Temple and Lehmann bounds for a Coulomb potential with delayed screening in the s wave

In the continuum in three dimensions, H = −½∇² + V(r) in atomic units, with V(r) = −(1/r + 0.05)e^(−0.05r). Bound the lowest level E with ℓ = 0, using N-term polynomials in r times r e^(−r) or in r² times r e^(−0.3r²) as reduced radial functions. Errors are relative to the binding energy.

Bounds are rounded outwards (lower ones down, upper ones up). Errors and the gap come from the printed numbers; errors marked "under" are worst cases, rounded up.

Temple's bound, E ≥ ⟨H⟩ − σ²/(ρ − ⟨H⟩) with σ² = ⟨H²⟩ − ⟨H⟩², follows from (H − E)(H − ρ) ≥ 0. It needs a ρ above ⟨H⟩ and no higher than the rest of this sector's spectrum. Interval arithmetic shows V ≥ −1/r. That Coulomb potential, a constant plus ½[−b/r] with b = 2, adds ½[−b²/(2n + 2)²] to that constant for n nodes. It therefore has its second level at ½[−(2/4)²] ≈ −0.1250, so take ρ = −0.125. For reference, node counting gives −0.498246100 < E < −0.498246099. The tables give the N-term Ritz upper bound, that state's variance and Temple bound, and Lehmann's lower bound. Brackets give errors from the middle of the node count's interval.

For u = r e^(−r), Hu/u = 1/r − 0.5 − e^(−0.05r)/r − 0.05e^(−0.05r). ⟨1/r⟩ = 1, ⟨e^(−0.05r)/r⟩ = 1600/1681 ≈ 0.95181439619 and ⟨e^(−0.05r)⟩ = 64000/68921 ≈ 0.92859941092, so ⟨H⟩ ≈ −0.49824436674. The square is 1/r² − 1/r + 0.25 − 2e^(−0.05r)/r² + 0.9e^(−0.05r)/r + 0.05e^(−0.05r) + e^(−0.1r)/r² + 0.1e^(−0.1r)/r + 0.0025e^(−0.1r), so ⟨H²⟩ ≈ 2.0000000000 − 1.0000000000 + 0.2500000000 − 3.9024390244 + 0.8566329566 + 0.0464299705 + 1.9047619048 + 0.0907029478 + 0.0021595940 ≈ 0.2482483493 and σ² ≈ 9.003×10⁻⁷. Temple subtracts (9.003×10⁻⁷)/0.3732 ≈ 2.412×10⁻⁶.
With u normalized and ru added, the matrices of 1, H and H² are S ≈ [[1, 1.5], [1.5, 3]], H ≈ [[−0.498244, −0.746546], [−0.746546, −0.991504]] and G ≈ [[0.248248, 0.372121], [0.372121, 1.24493]]. From the unrounded entries, Ritz's equation is λ² + 0.328800110λ − 0.0844255446 ≈ 0. Lehmann's bound, the best Temple bound in the span, is the root below ρ of det(G − ρH − λ(H − ρS)), here λ² − 2.68517170λ − 1.58612718 ≈ 0.
N | Ritz | its σ² | its Temple bound | Lehmann
1 | −0.49824436 (0.00035%) | 9.00×10⁻⁷ | −0.49824678 (0.00014%) | −0.49824678 (0.00014%)
2 | −0.49824571 (0.000078%) | 1.73×10⁻⁶ | −0.4982504 (0.00086%) | −0.49824656 (0.000092%)
3 | −0.4982460982 (under 4×10⁻⁷%) | 6.95×10⁻⁹ | −0.498246117 (3.5×10⁻⁶%) | −0.4982461004 (under 3×10⁻⁷%)
At N = 3, the Ritz state's innermost 1% of probability carries 78% of σ², and its outermost 1% carries 4%.

For u = r e^(−0.3r²), Hu/u = 0.9 − 0.18r² − e^(−0.05r)/r − 0.05e^(−0.05r). ⟨r²⟩ = 5/2 = 2.5, ⟨e^(−0.05r)/r⟩ ≈ 0.8258088 and ⟨e^(−0.05r)⟩ ≈ 0.9301899, so ⟨H⟩ ≈ −0.422318. The square is 0.81 − 0.324r² + 0.0324r⁴ − 1.8e^(−0.05r)/r − 0.09e^(−0.05r) + 0.36r e^(−0.05r) + 0.018r²e^(−0.05r) + e^(−0.1r)/r² + 0.1e^(−0.1r)/r + 0.0025e^(−0.1r), so ⟨H²⟩ ≈ 0.810000 − 0.810000 + 0.337500 − 1.486456 − 0.083717 + 0.481532 + 0.040855 + 1.117363 + 0.078093 + 0.002165 ≈ 0.48734 and σ² ≈ 0.3090. Temple subtracts 0.3090/0.2973 ≈ 1.039.
Adding r²u gives S ≈ [[1, 2.5], [2.5, 10.4167]], H ≈ [[−0.422318, −1.07608], [−1.07608, −1.39033]] and G ≈ [[0.487336, 0.714646], [0.714646, 3.09519]]. From the unrounded entries, Ritz's equation is λ² + 0.0981829λ − 0.136987 ≈ 0. Lehmann's is λ² − 0.0376691λ − 1.67547 ≈ 0.
N | Ritz | its σ² | its Temple bound | Lehmann
1 | −0.4223 (15%) | 0.309 | −1.462 (193%) | −1.462 (193%)
2 | −0.4224 (15%) | 0.3023 | −1.439 (189%) | −1.276 (156%)
3 | −0.4663 (6.4%) | 0.2838 | −1.298 (161%) | −0.990 (99%)
4 | −0.467 (6.3%) | 0.294 | −1.327 (166%) | −0.943 (89%)
6 | −0.480 (3.7%) | 0.2914 | −1.301 (161%) | −0.817 (64%)
8 | −0.485 (2.7%) | 0.2858 | −1.279 (157%) | −0.741 (49%)
At N = 8 (1.2 s), the Ritz state's innermost 1% of probability carries 82% of σ², and its outermost 1% carries 1%.

With ρ = −0.125, the tables give at best −0.4982461004 ≤ E ≤ −0.4982460982, a gap of 4.4×10⁻⁷%.